Stark shift of hydrogen peroxide at 120 kV/cm

Treat hydrogen peroxide (SMILES OO), with the dihedral H–O–O–H near 115°, as a rigid rotor with principal axes a, b and c, ignoring nuclear spin and any torsion or inversion (whose tunnelling can average away a component of a real dipole). Its calculated dipole (B3LYP/def2-TZVPPD) is 1.7 D along the c axis. With no angular momentum about the field, a state is a function of the field's direction n = (x, y, z) in the frame (a, b, c). In GHz, with its rounded rotational constants, a coupling of 0.5034 per D·kV/cm and L = −i n×∇ on the unit sphere,

H = 304.1 L_x² + 26.49 L_y² + 25.59 L_z² − 103z.

Bound its lowest eigenvalue E, and how well 120 kV/cm orients the dipole. All claims are about this model, not about experiment.

Bounds, including derived ones and any figure marked "at least", are rounded outwards (lower ones down, upper ones up). Gaps and percentages come from the printed bounds.

The field term alone gives E ≥ −103. To use the kinetic energy, take Barta's bound E ≥ min Hψ/ψ with ψ = exp(k·n). The linear part of this local energy is (330.59k_z − 103)z, when k_x = k_y = 0, and the rest is −304.1(n×k)_x² − 26.49(n×k)_y² − 25.59(n×k)_z². Cancelling the linear part, with k ≈ (0, 0, 0.312), proves E ≥ −29.6. The better choice k = (0, 0, 0.26) has

Hψ/ψ ≈ −17.05z − 1.79x² − 20.56y².

Add 20.6(x² + y² + z² − 1), which is zero, and complete the squares:

18.81x² + 0.04284y² + 20.6(z − 0.4138)² − 24.13.

Done in exact fractions, this gives E ≥ −24.2.

From above, k = (0, 0, 0.3) has |⟨n⟩| = coth 2|k| − 1/(2|k|) = 0.195359, with |k| = 0.300000, and energy (0.195359/0.300000)(165.295·0.3² − 103·0.3). Hence E ≤ −10.43.

For a convergent ladder, keep the spherical harmonics up to J, and within the rest replace the field term by its minimum, −103. That lowers H and leaves only shell J + 1 coupled; higher shells lie above 25.59(J + 2)(J + 3) − 103. At J = 0 the coupled levels solve E = −103²/[3(227.6 − E)], the rest of shell 1 lies at −50.9 and 226.7, and the bound is the least of all these.

J | lower | Ritz (upper) | gap/|E| | time
0 | −51 | 0 | 483% | 5 ms
1 | −10.77 | −10.37 | 3.8% | 5 ms
2 | −10.5515 | −10.5481 | 0.032% | 5 ms
3 | −10.550873 | −10.550857 | 0.00015% | 4 ms
4 | −10.550870 | −10.550869 | 9.5×10⁻⁶% | 6 ms

So the exponentials miss E by 129% from below and 1.1% from above, and the ladder passes them at J = 1 and J = 2. Second-order perturbation theory, −(103²/330.59)/3 = −10.697, is too low by at least 0.14. Harmonic libration about the field, with quanta 73.87 and 250.3, gives half their sum less 103, or 59.09, too high by at least 69.

E is concave in the field, and its slope against the relative field is −103⟨cos⟩, for the angle between dipole and field. At 118.8 and 121.2 kV/cm it is at least −10.3438 and −10.76, against at most −10.5508 midway. So (−10.3438 + 10.5508)/0.01 ≤ 103⟨cos⟩ ≤ (−10.5508 + 10.76)/0.01, and for hydrogen peroxide ⟨cos⟩ lies in [0.2009, 0.2032]. The next eigenvalue of this H, 52.08 above E without a field, lies in [46.56245, 46.56247] by the last row's matrices, which is 57.1133 to 57.1134 above it.

Gaps and ratios use the printed bounds unless stated. Intermediate decimals and uncertified values are each rounded from full precision, but the libration estimate uses the printed ones. The comparisons with E use the table's best bounds, which are tighter than the worked exponentials'.